Sturmian bounds for H₁₇¹⁶⁺ as a centred cube with a larger concentric cube

Nucleus 1 (charge 1) is at the origin; nuclei 2–9 (charge 1) are 0.48 from the origin along (±1,±1,±1); nuclei 10–17 (charge 1) are 0.96 from the origin along (±1,±1,±1). They are held fixed. An electron in ℝ³, at distances r₁, …, r₁₇ from them, has H = −½Δ − 1/r₁ − … − 1/r₁₇ in atomic units. We enclose its ground energy E.

Bounds are rounded outwards (lower ones down, upper ones up), and the ratios Mv/v up for E's lower bound and down for its upper one. Gaps and percentages of −E come from the printed bounds.

The point group Oh makes the sites within {2–9} and {10–17} equivalent. The table gives the distances Rᵢⱼ, the potential of the other charges Zⱼ, and ⟨H⟩ (rounded up) in each nucleus's own 1s orbital. Distances, overlaps and matrices are shown rounded, but used unrounded.
site | to 1 | to 2–9 | to 10–17 | Σ Zⱼ/Rᵢⱼ | 1s energy
1 | – | 0.48 (×8) | 0.96 (×8) | 25.0 | −13.6
2 | 0.48 | 0.554 (×3), 0.784 (×3), 0.96 | 0.48, 0.919 (×3), 1.21 (×3), 1.44 | 20.9 | −12.9
10 | 0.96 | 0.48, 0.919 (×3), 1.21 (×3), 1.44 | 1.11 (×3), 1.57 (×3), 1.92 | 14.7 | −11.2
Site 1 gives E ≤ −13.6, and merging all 17 units of charge gives E ≥ −144.5.

In the inner product of −½Δ + k²/2, k/rᵢ = Σₙ Pᵢₙ/n, where Pᵢₙ projects on the n² Sturmians of shell n about site i (hydrogen orbitals, all with exponent k). So H ≥ −k²/2 exactly when K = Σ ZᵢPᵢₙ/n is at most k (Birman–Schwinger). Past shell N, replacing 1/n by 1/(N+1) raises K and gives a lower bound on E, while replacing it by 0 gives an upper bound. As Σₙ Pᵢₙ = 1, either leaves a finite matrix.

For N = 1, K ≤ 8.5 + ½Σ ZᵢPᵢ₁, and that sum's nonzero eigenvalues are those of Mᵢⱼ = S(Rᵢⱼ)Zⱼ, with the overlap S(R) = (1+kR)e^(−kR). For a positive v, the top one lies between the least and greatest (Mv)ᵢ/vᵢ (Collatz–Wielandt). At k = 9.3, S(0.48) = 0.063, S(0.554) = 0.036, S(0.784) = 0.0057, S(0.919) = 0.0019, S(0.96) = 0.0013 and the rest are under 0.0005. Here are M, with its columns summed over equivalent sites, and a v:
M | 1 | 2–9 | 10–17 | v | Mv/v
1 | 1 | 0.503 | 0.011 | 1 | 1.514
2 | 0.063 | 1.125 | 0.069 | 1 | 1.257
10 | 0.001 | 0.069 | 1.001 | 1 | 1.072
So K ≤ 8.5 + 1.514/2 ≤ 9.3, and E ≥ −43.245.
For the upper bound, K ≥ Σ ZᵢPᵢ₁. At k = 3.8, S(0.48) = 0.456, S(0.554) = 0.378, S(0.784) = 0.202, S(0.919) = 0.137, S(0.96) = 0.121, S(1.11) = 0.077, S(1.21) = 0.057, S(1.44) = 0.027, S(1.57) = 0.018 and S(1.92) = 0.0056. Here are M, with its columns summed over equivalent sites, and a v:
M | 1 | 2–9 | 10–17 | v | Mv/v
1 | 1 | 3.646 | 0.968 | 4 | 3.976
2 | 0.456 | 2.862 | 1.063 | 3 | 3.824
10 | 0.121 | 1.063 | 1.291 | 1 | 4.964
So K reaches 3.824 ≥ 3.8, and E ≤ −7.22.

More shells, with k tuned, give these bounds in interval arithmetic. Only functions invariant under Oh are needed, as the ground state is positive.
N | functions | tail 17/(N+1) | lower | upper | gap/(−E) | time
1 | 3 | 17/2 | −41.8 | −7.5 | 158% | 30 ms
2 | 8 | 17/3 | −25.8 | −13.0 | 59% | 30 ms
3 | 15 | 17/4 | −22.7 | −17.2 | 25% | 30 ms
4 | 26 | 17/5 | −22.0 | −19.8 | 10% | 30 ms
6 | 62 | 17/7 | −21.79 | −21.68 | 0.51% | 30 ms
8 | 122 | 17/9 | −21.778 | −21.755 | 0.11% | 50 ms
12 | 332 | 17/13 | −21.7721 | −21.7652 | 0.032% | 0.2 s
16 | 704 | 1 | −21.7707 | −21.7673 | 0.016% | 0.8 s
20 | 1282 | 17/21 | −21.7701 | −21.7682 | 0.0087% | 3.0 s
From N = 12 to 20 the gap falls like N^−2.5. The upper bound passes site 1's −13.6 by N = 3. An uncertified Ritz calculation in 510 Gaussians gives −21.7689.

A cut only misprices the weight beyond it. Here, uncertified, are the N = 20 trial state's weights ⟨Pᵢₙ⟩ in percent, the Gaussians' ⟨1/rᵢ⟩ = −∂E/∂Zᵢ, and the same derivative of the N = 2 lower bound.
site | n=1 | 2 | 3 | 4 | 5 | 6 | n>6 | ⟨1/rᵢ⟩ | at N=2
1 | 43.8 | 45.6 | 10.1 | 0.1 | 0.3 | <0.1 | 0.1 | 2.77 | 3.78
2 | 13.6 | 36.5 | 36.9 | 11.8 | 0.7 | 0.2 | 0.3 | 1.87 | 2.50
10 | 0.7 | 5.7 | 20.7 | 35.4 | 27.3 | 8.1 | 2.1 | 1.04 | 1.84
So ⟨−½Δ⟩ ≈ −21.77 + 2.77 + 8×1.87 + 8×1.04 ≈ 4.3. Cutting only some sites from 16 shells to 2 drops the lower bound from −21.78 to −25.01 for {10–17} (15% of −E), −22.19 for {2–9} (1.9%) and −21.78 for {1} (the same to these digits).

Taking one nucleus away, with the others fixed, releases its repulsion less the rise in E:
removed | N | new E | repulsion lost | net energy released
1 | 16 | [−19.1855, −19.1827] | 25 | [22.4126, 22.4173]
2 | 9 | [−20.020, −20.005] | [20.8902, 20.8903] | [19.125, 19.143]
10 | 9 | [−20.754, −20.740] | [14.7077, 14.7078] | [13.677, 13.694]
Losing nucleus 1 provably releases most among these.